O₂¹⁴⁺ at a bond length of 0.2: a two-sided bound from Temple's inequality, with a James–Coolidge function

Electrons 1 and 2 move around two fixed nuclei on the z axis: A, of charge 8, at z = −0.1, and B, of charge 8, at z = 0.1. Electron 1's distances from them are a₁ and b₁, electron 2's are a₂ and b₂, u is the distance between the electrons, and ∇ acts on the coordinates of both. E is the ground-state energy. In atomic units, without the constant Coulomb energy between A and B,
  H = −∇²/2 + V, with V = −8/a₁ − 8/a₂ − 8/b₁ − 8/b₂ + 1/u.
The task is to bound E from both sides, without a basis set. Proved bounds are rounded outwards at each step, starting from unrounded values, and the window comes from the printed bounds.

Use the prolate spheroidal coordinates λ₁ = (a₁ + b₁)/0.2 and μ₁ = (a₁ − b₁)/0.2, let p₁ = λ₁² − μ₁², and likewise for electron 2, so that V = 1/u − 160λ₁/p₁ − 160λ₂/p₂. The ground state is unique and positive, so it is a function of λ₁, μ₁, λ₂, μ₂ and u that is symmetric in 1 and 2, and even when μ₁ and μ₂ both change sign. With Δ = ∇²,
  |∇λ₁|² = 100(λ₁² − 1)/p₁, |∇μ₁|² = 100(1 − μ₁²)/p₁, |∇u|² = 2, Δλ₁ = 200λ₁/p₁, Δμ₁ = −200μ₁/p₁, Δu = 4/u,
  ∇λ₁·∇u = (λ₁(p₁ − λ₂² − μ₂² + 100u²) + 2λ₂μ₁μ₂)/(2up₁),
  ∇μ₁·∇u = −(μ₁(−p₁ − λ₂² − μ₂² + 100u²) + 2λ₁λ₂μ₂)/(2up₁),
and likewise with 1 and 2 exchanged. The other products of gradients are 0.

Let E₁ be the next level among states of this form. On these states (H − E)(H − E₁) ≥ 0, as no level lies between. For a trial state with mean ⟨H⟩ < E₁ and variance σ² = ⟨H²⟩ − ⟨H⟩², that gives
  ⟨H⟩ − σ²/(E₁ − ⟨H⟩) ≤ E ≤ ⟨H⟩ (Temple's inequality).
E₁ may be replaced by a proved lower bound that is still above ⟨H⟩, but not by a variational estimate, which is too high. So first bound E₁ from below.

Leaving out the repulsion can only lower each level, and leaves sums of two orbital energies. The two orbitals have opposite angular momenta about the axis, and a larger angular momentum costs more. The lowest such state of this form is 1σg², and every other is at least as high as 1σg2σg, 1σu² or 1πu².

To bound the orbital energies from below, let T = (k² − ∇²)/2 for one electron, and let −U be its attraction to the nuclei. By the Birman–Schwinger principle, it has as many levels below −k²/2 as kT⁻¹U has eigenvalues above k. For one nucleus of charge Z, that operator's eigenvalues are Z/n, and its eigenfunctions are the Sturmians of shell n, which are hydrogen-like orbitals that all have the exponent k. Keep the shells n ≤ N on each nucleus, and raise its other eigenvalues to Z/(N + 1). The result is the constant 16/(N + 1) plus an operator of finite rank, whose eigenvalues come from the Sturmians' overlaps, such as (1 + kR) exp(−kR) for two 1s Sturmians a distance R apart. Solving for k, separately for each parity in x, y and z, gives these lower bounds:
  orbital | N = 1 | N = 2 | N = 3
  1σg | −85.42 | −79.76 | −78.63
  2σg | −32.01 | −26.23 | −25.13
  1σu | −54.92 | −44.24 | −41.99
  1πu | −32.01 | −29.08 | −28.74
Those for N = 3 were verified in interval arithmetic. They give −103.76 for 1σg2σg, −83.98 for 1σu² and −57.48 for 1πu², which proves E₁ ≥ −103.76.

Now take ψ = P exp(−S), with P a polynomial and S = α(λ₁ + λ₂). Then
  Hψ = (WP + ∇S·∇P − ΔP/2) exp(−S), with W = V + ΔS/2 − |∇S|²/2.
If every term of P has a factor 1 + u/2 or u², the pole 1/u cancels. The variance is the mean square of Hψ/ψ − ⟨H⟩, the deviation of the local energy. The tables of regions show where that is large, but do not steer the search. Each round screens the unused terms in a fixed list of 42, with rough integrals and exponents. It shortlists the three that look best and, at random, up to three that look poorer, optimizes these more accurately, and keeps whichever gives the least σ². From round 4 on, it also keeps the runner-up, not counting near-ties, if that cuts σ² by a further 12% or so. For each state that is kept, P is optimized again after S is rounded. These rounds are only computed, and the last state is then treated rigorously.

Start with S = 1.2(λ₁ + λ₂) and P = 1 + u/2.
Then ⟨H⟩ ≈ −147.8 and σ² ≈ 690. Temple's correction is about 690/44 ≈ 16.

Round 1. Of five regions, which may overlap, these have the largest shares of the variance:
  region | probability | share of σ² | mean deviation there
  an electron within 0.03 of a nucleus | 3% | 49% | −70
  μ₁μ₂ > 0.4 | 8% | 21% | −29
  μ₁μ₂ < −0.4 | 9% | 22% | −27
With the parameters that minimize σ² for each shortlisted term:
  term | its coefficient | ⟨H⟩ | σ²
  (1 + u/2)(λ₁μ₂² + λ₂μ₁²) | 0.14 | −149.55 | 115
  λ₁λ₂μ₁μ₂(1 + u/2) | no gain (meaning under about 1%)
  u³(μ₁² + μ₂²) | 5.7 | −148.06 | 542
  u²(μ₁⁴ + μ₂⁴) | 1.9 | −148.53 | 462
  (1 + u/2)(μ₁² + μ₂²) | 0.32 | −149.79 | 16.5
  (1 + u/2)(λ₁μ₁² + λ₂μ₂²) | 0.29 | −149.29 | 122
Keep (1 + u/2)(μ₁² + μ₂²). Rounded, S = 1.14(λ₁ + λ₂) and P = (1 + u/2)(1 + 0.32(μ₁² + μ₂²)).
Then ⟨H⟩ ≈ −149.79 and σ² ≈ 17. Temple's correction is about 17/46 ≈ 0.37.

Round 2. Of five regions, which may overlap, these have the largest shares of the variance:
  region | probability | share of σ² | mean deviation there
  an electron within 0.03 of a nucleus | 4% | 27% | 1
  an electron over 0.2 from both nuclei | 31% | 28% | 1.7
  μ₁μ₂ > 0.4 | 11% | 25% | −2
With the parameters that minimize σ² for each shortlisted term:
  term | its coefficient | ⟨H⟩ | σ²
  (1 + u/2)(λ₁μ₁²μ₂² + λ₂μ₁²μ₂²) | 0.027 | −149.79 | 11.4
  (1 + u/2)(λ₁³ + λ₂³) | −0.0016 | −149.81 | 14.4
  (1 + u/2)(μ₁⁴μ₂² + μ₁²μ₂⁴) | 0.042 | −149.79 | 9.80
  u⁴ | −1.2 | −149.81 | 15.3
  μ₁²μ₂²(1 + u/2) | 0.088 | −149.79 | 10.8
Keep (1 + u/2)(μ₁⁴μ₂² + μ₁²μ₂⁴). Rounded, S = 1.14(λ₁ + λ₂) and P = (1 + u/2)(1 + 0.3(μ₁² + μ₂²) + 0.04(μ₁⁴μ₂² + μ₁²μ₂⁴)).
Then ⟨H⟩ ≈ −149.80 and σ² ≈ 9.9. Temple's correction is about 9.9/46 ≈ 0.22.

Round 3. Of five regions, which may overlap, these have the largest shares of the variance:
  region | probability | share of σ² | mean deviation there
  u < 0.1 | 8% | 20% | −2.5
  an electron over 0.2 from both nuclei | 31% | 38% | 1.7
  μ₁μ₂ > 0.4 | 11% | 17% | −1.4
With the parameters that minimize σ² for each shortlisted term:
  term | its coefficient | ⟨H⟩ | σ²
  u² | −0.70 | −149.83 | 5.51
  u²(λ₁ + λ₂) | −0.11 | −149.83 | 6.36
  (1 + u/2)(λ₁μ₁² + λ₂μ₂²) | no gain
  u³ | −1.1 | −149.83 | 6.97
  (1 + u/2)(λ₁μ₁μ₂³ + λ₂μ₁³μ₂) | 0.0031 | −149.79 | 9.68
Keep u². Rounded, S = 1.12(λ₁ + λ₂) and P = (1 + u/2)(1 + 0.3(μ₁² + μ₂²) + 0.04(μ₁⁴μ₂² + μ₁²μ₂⁴)) − 0.7u².
Then ⟨H⟩ ≈ −149.83 and σ² ≈ 5.6. Temple's correction is about 5.6/46 ≈ 0.12.

Round 4. Of five regions, which may overlap, these have the largest shares of the variance:
  region | probability | share of σ² | mean deviation there
  an electron within 0.03 of a nucleus | 4% | 19% | within ±0.5
  an electron over 0.2 from both nuclei | 31% | 39% | 1.4
  μ₁μ₂ > 0.4 | 11% | 19% | 0.2
With the parameters that minimize σ² for each shortlisted term:
  term | its coefficient | ⟨H⟩ | σ²
  (1 + u/2)(λ₁³ + λ₂³) | −0.00084 | −149.84 | 4.96
  (1 + u/2)(μ₁³μ₂ + μ₁μ₂³) | no gain
  λ₁λ₂u² | no gain
  u²(λ₁μ₂² + λ₂μ₁²) | −0.047 | −149.83 | 5.06
  u²(μ₁³μ₂ + μ₁μ₂³) | no gain
  u²(μ₁² + μ₂²) | −0.17 | −149.83 | 5.06
The table's best two together give σ² ≈ 4.21.
Keep (1 + u/2)(λ₁³ + λ₂³) and u²(μ₁² + μ₂²). Rounded, S = 1.12(λ₁ + λ₂) and P = (1 + u/2)(1 + 0.3(μ₁² + μ₂²) + 0.043(μ₁⁴μ₂² + μ₁²μ₂⁴) − 0.001(λ₁³ + λ₂³)) − 0.5u² − 0.2u²(μ₁² + μ₂²).
Then ⟨H⟩ ≈ −149.84 and σ² ≈ 4.4. Temple's correction is about 4.4/46 ≈ 0.096.

Round 5. Of five regions, which may overlap, these have the largest shares of the variance:
  region | probability | share of σ² | mean deviation there
  an electron within 0.03 of a nucleus | 4% | 22% | 0.1
  an electron over 0.2 from both nuclei | 30% | 29% | 0.6
  μ₁μ₂ < −0.4 | 12% | 17% | −1.5
With the parameters that minimize σ² for each shortlisted term:
  term | its coefficient | ⟨H⟩ | σ²
  (1 + u/2)(λ₁²λ₂ + λ₁λ₂²) | no gain
  (1 + u/2)(μ₁⁴ + μ₂⁴) | 0.012 | −149.84 | 3.60
  u³ | 0.85 | −149.84 | 3.76
  u²(λ₁μ₁² + λ₂μ₂²) | 0.050 | −149.84 | 4.14
One more, within 2% of the best, is left out of the table.
The table's best two together give σ² ≈ 3.08.
Keep (1 + u/2)(μ₁⁴ + μ₂⁴) and u³. Rounded, S = 1.11(λ₁ + λ₂) and P = (1 + u/2)(1 + 0.29(μ₁² + μ₂²) + 0.04(μ₁⁴μ₂² + μ₁²μ₂⁴) − 0.0015(λ₁³ + λ₂³) + 0.012(μ₁⁴ + μ₂⁴)) − 0.9u² − 0.3u²(μ₁² + μ₂²) + 0.9u³.
Then ⟨H⟩ ≈ −149.84 and σ² ≈ 3.2. Temple's correction is about 3.2/46 ≈ 0.070.

Round 6. With the parameters that minimize σ² for each shortlisted term:
  term | its coefficient | ⟨H⟩ | σ²
  (1 + u/2)(λ₁²λ₂ + λ₁λ₂²) | −0.00044 | −149.84 | 3.01
  μ₁μ₂(1 + u/2) | −0.025 | −149.85 | 2.62
  (1 + u/2)(λ₁²μ₁² + λ₂²μ₂²) | no gain
  μ₁²μ₂²(1 + u/2) | 0.068 | −149.84 | 2.47
  u²(λ₁μ₂² + λ₂μ₁²) | −0.053 | −149.84 | 2.96
  (1 + u/2)(λ₁μ₁μ₂ + λ₂μ₁μ₂) | −0.0090 | −149.85 | 2.59
The table's best two together give σ² ≈ 1.99.
Keep μ₁²μ₂²(1 + u/2) and (1 + u/2)(λ₁μ₁μ₂ + λ₂μ₁μ₂). Rounded, S = 1.11(λ₁ + λ₂) and P = (1 + u/2)(1 + 0.28(μ₁² + μ₂²) + 0.009(μ₁⁴μ₂² + μ₁²μ₂⁴) − 0.0013(λ₁³ + λ₂³) + 0.02(μ₁⁴ + μ₂⁴) + 0.07μ₁²μ₂² − 0.009(λ₁μ₁μ₂ + λ₂μ₁μ₂)) − 0.9u² − 0.34u²(μ₁² + μ₂²) + 0.9u³.
Then ⟨H⟩ ≈ −149.85 and σ² ≈ 2.0. Temple's correction is about 2.0/46 ≈ 0.043.

Round 7. Of five regions, which may overlap, these have the largest shares of the variance:
  region | probability | share of σ² | mean deviation there
  an electron over 0.2 from both nuclei | 30% | 44% | 0.7
  μ₁μ₂ > 0.4 | 11% | 17% | 0.1
  μ₁μ₂ < −0.4 | 12% | 19% | −0.2
With the parameters that minimize σ² for each shortlisted term:
  term | its coefficient | ⟨H⟩ | σ²
  (1 + u/2)(λ₁²μ₂² + λ₂²μ₁²) | −0.0014 | −149.85 | 1.88
  u²(λ₁² + λ₂²) | 0.014 | −149.85 | 1.91
  (1 + u/2)(λ₁μ₁μ₂³ + λ₂μ₁³μ₂) | no gain
  (1 + u/2)(λ₁²μ₁² + λ₂²μ₂²) | no gain
  (1 + u/2)(λ₁² + λ₂²) | −0.014 | −149.85 | 1.38
The table's best two together give σ² ≈ 1.06.
Keep (1 + u/2)(λ₁² + λ₂²) and (1 + u/2)(λ₁²μ₂² + λ₂²μ₁²). Rounded, S = 1.08(λ₁ + λ₂) and P = (1 + u/2)(1 + 0.273(μ₁² + μ₂²) + 0.01(μ₁⁴μ₂² + μ₁²μ₂⁴) + 0.0014(λ₁³ + λ₂³) + 0.02(μ₁⁴ + μ₂⁴) + 0.065μ₁²μ₂² − 0.007(λ₁μ₁μ₂ + λ₂μ₁μ₂) − 0.017(λ₁² + λ₂²) − 0.002(λ₁²μ₂² + λ₂²μ₁²)) − 0.8u² − 0.3u²(μ₁² + μ₂²) + 0.86u³.
Then ⟨H⟩ ≈ −149.85 and σ² ≈ 1.1. Temple's correction is about 1.1/46 ≈ 0.024.

Round 8. With the parameters that minimize σ² for each shortlisted term:
  term | its coefficient | ⟨H⟩ | σ²
  u²(λ₁μ₂² + λ₂μ₁²) | 0.071 | −149.854 | 0.929
  (1 + u/2)(λ₁ + λ₂) | 0.083 | −149.856 | 0.573
  (1 + u/2)(μ₁³μ₂ + μ₁μ₂³) | no gain
  (1 + u/2)(λ₁²λ₂ + λ₁λ₂²) | 0.00023 | −149.854 | 1.04
  (1 + u/2)(λ₁²μ₁² + λ₂²μ₂²) | −0.0032 | −149.856 | 0.884
Keep (1 + u/2)(λ₁ + λ₂). Rounded, S = 1.12(λ₁ + λ₂) and P = (1 + u/2)(1 + 0.315(μ₁² + μ₂²) + 0.01(μ₁⁴μ₂² + μ₁²μ₂⁴) + 0.0033(λ₁³ + λ₂³) + 0.023(μ₁⁴ + μ₂⁴) + 0.076μ₁²μ₂² − 0.009(λ₁μ₁μ₂ + λ₂μ₁μ₂) − 0.036(λ₁² + λ₂²) − 0.0007(λ₁²μ₂² + λ₂²μ₁²) + 0.084(λ₁ + λ₂)) − 0.96u² − 0.3u²(μ₁² + μ₂²) + 0.8u³.
Then ⟨H⟩ ≈ −149.856 and σ² ≈ 0.59. Temple's correction is about 0.59/46 ≈ 0.013.

Round 9. Of five regions, which may overlap, these have the largest shares of the variance:
  region | probability | share of σ² | mean deviation there
  u < 0.1 | 9% | 19% | −0.2
  an electron over 0.2 from both nuclei | 29% | 42% | −0.3
  μ₁μ₂ > 0.4 | 11% | 24% | 0.1
With the parameters that minimize σ² for each shortlisted term:
  term | its coefficient | ⟨H⟩ | σ²
  λ₁λ₂(1 + u/2) | −0.0027 | −149.857 | 0.553
  u³(λ₁ + λ₂) | −0.074 | −149.857 | 0.541
  u⁴ | −1.1 | −149.857 | 0.514
  u²(λ₁μ₁² + λ₂μ₂²) | no gain
  (1 + u/2)(λ₁²μ₁μ₂ + λ₂²μ₁μ₂) | 0.0025 | −149.857 | 0.526
Keep u⁴. Rounded, S = 1.12(λ₁ + λ₂) and P = (1 + u/2)(1 + 0.316(μ₁² + μ₂²) + 0.011(μ₁⁴μ₂² + μ₁²μ₂⁴) + 0.0035(λ₁³ + λ₂³) + 0.023(μ₁⁴ + μ₂⁴) + 0.074μ₁²μ₂² − 0.009(λ₁μ₁μ₂ + λ₂μ₁μ₂) − 0.037(λ₁² + λ₂²) − 0.0006(λ₁²μ₂² + λ₂²μ₁²) + 0.0877(λ₁ + λ₂)) − 1.2u² − 0.3u²(μ₁² + μ₂²) + 1.8u³ − 1.1u⁴.
Then ⟨H⟩ ≈ −149.857 and σ² ≈ 0.53. Temple's correction is about 0.53/46 ≈ 0.012.

Round 10. With the parameters that minimize σ² for each shortlisted term:
  term | its coefficient | ⟨H⟩ | σ²
  (1 + u/2)(λ₁²μ₁μ₂ + λ₂²μ₁μ₂) | 0.0027 | −149.857 | 0.461
  μ₁μ₂(1 + u/2) | −0.015 | −149.857 | 0.482
  (1 + u/2)(μ₁³μ₂ + μ₁μ₂³) | no gain
  u²(μ₁⁴ + μ₂⁴) | no gain
  μ₁μ₂u² | 0.16 | −149.857 | 0.483
Keep (1 + u/2)(λ₁²μ₁μ₂ + λ₂²μ₁μ₂). Rounded, S = 1.12(λ₁ + λ₂) and P = (1 + u/2)(1 + 0.316(μ₁² + μ₂²) + 0.011(μ₁⁴μ₂² + μ₁²μ₂⁴) + 0.0034(λ₁³ + λ₂³) + 0.023(μ₁⁴ + μ₂⁴) + 0.073μ₁²μ₂² − 0.014(λ₁μ₁μ₂ + λ₂μ₁μ₂) − 0.0373(λ₁² + λ₂²) − 0.0007(λ₁²μ₂² + λ₂²μ₁²) + 0.088(λ₁ + λ₂) + 0.003(λ₁²μ₁μ₂ + λ₂²μ₁μ₂)) − 1.2u² − 0.3u²(μ₁² + μ₂²) + 2u³ − 1.2u⁴.
Then ⟨H⟩ ≈ −149.857 and σ² ≈ 0.48. Temple's correction is about 0.48/46 ≈ 0.010.

Round 11. Of five regions, which may overlap, these have the largest shares of the variance:
  region | probability | share of σ² | mean deviation there
  u < 0.1 | 9% | 19% | −0.1
  an electron over 0.2 from both nuclei | 29% | 43% | −0.1
  μ₁μ₂ > 0.4 | 11% | 28% | 0.1
With the parameters that minimize σ² for each shortlisted term:
  term | its coefficient | ⟨H⟩ | σ²
  λ₁λ₂(1 + u/2) | −0.0038 | −149.857 | 0.422
  λ₁λ₂u² | no gain
  μ₁μ₂u² | no gain
Two more, within 2% of the best, are left out of the table.
Keep λ₁λ₂(1 + u/2). Rounded, S = 1.12(λ₁ + λ₂) and P = (1 + u/2)(1 + 0.32(μ₁² + μ₂²) + 0.01(μ₁⁴μ₂² + μ₁²μ₂⁴) + 0.00337(λ₁³ + λ₂³) + 0.024(μ₁⁴ + μ₂⁴) + 0.073μ₁²μ₂² − 0.015(λ₁μ₁μ₂ + λ₂μ₁μ₂) − 0.0373(λ₁² + λ₂²) − 0.0007(λ₁²μ₂² + λ₂²μ₁²) + 0.095(λ₁ + λ₂) + 0.003(λ₁²μ₁μ₂ + λ₂²μ₁μ₂) − 0.004λ₁λ₂) − 1.3u² − 0.3u²(μ₁² + μ₂²) + 2.2u³ − 1.2u⁴.
Then ⟨H⟩ ≈ −149.857 and σ² ≈ 0.44. Temple's correction is about 0.44/46 ≈ 0.0096.
One more round still finds a gain, but only 11 rounds were planned, so stop here.

For the last state kept, Neumann's expansion of 1/u reduces the integrals to one dimension, where they were enclosed in interval arithmetic. One term of (Hψ)² has a factor 1/u², which that expansion can't treat. It is the square of a vector's component along the line between the electrons, and where they are close it was bounded by the whole vector's square, which adds a little to the variance. The result is ⟨H⟩ ≈ −149.857107 and σ² ≤ 0.441. Temple's correction is at most 0.441/46.0 ≤ 0.00959, which proves −149.86670 ≤ E ≤ −149.85710, a window of 0.0096.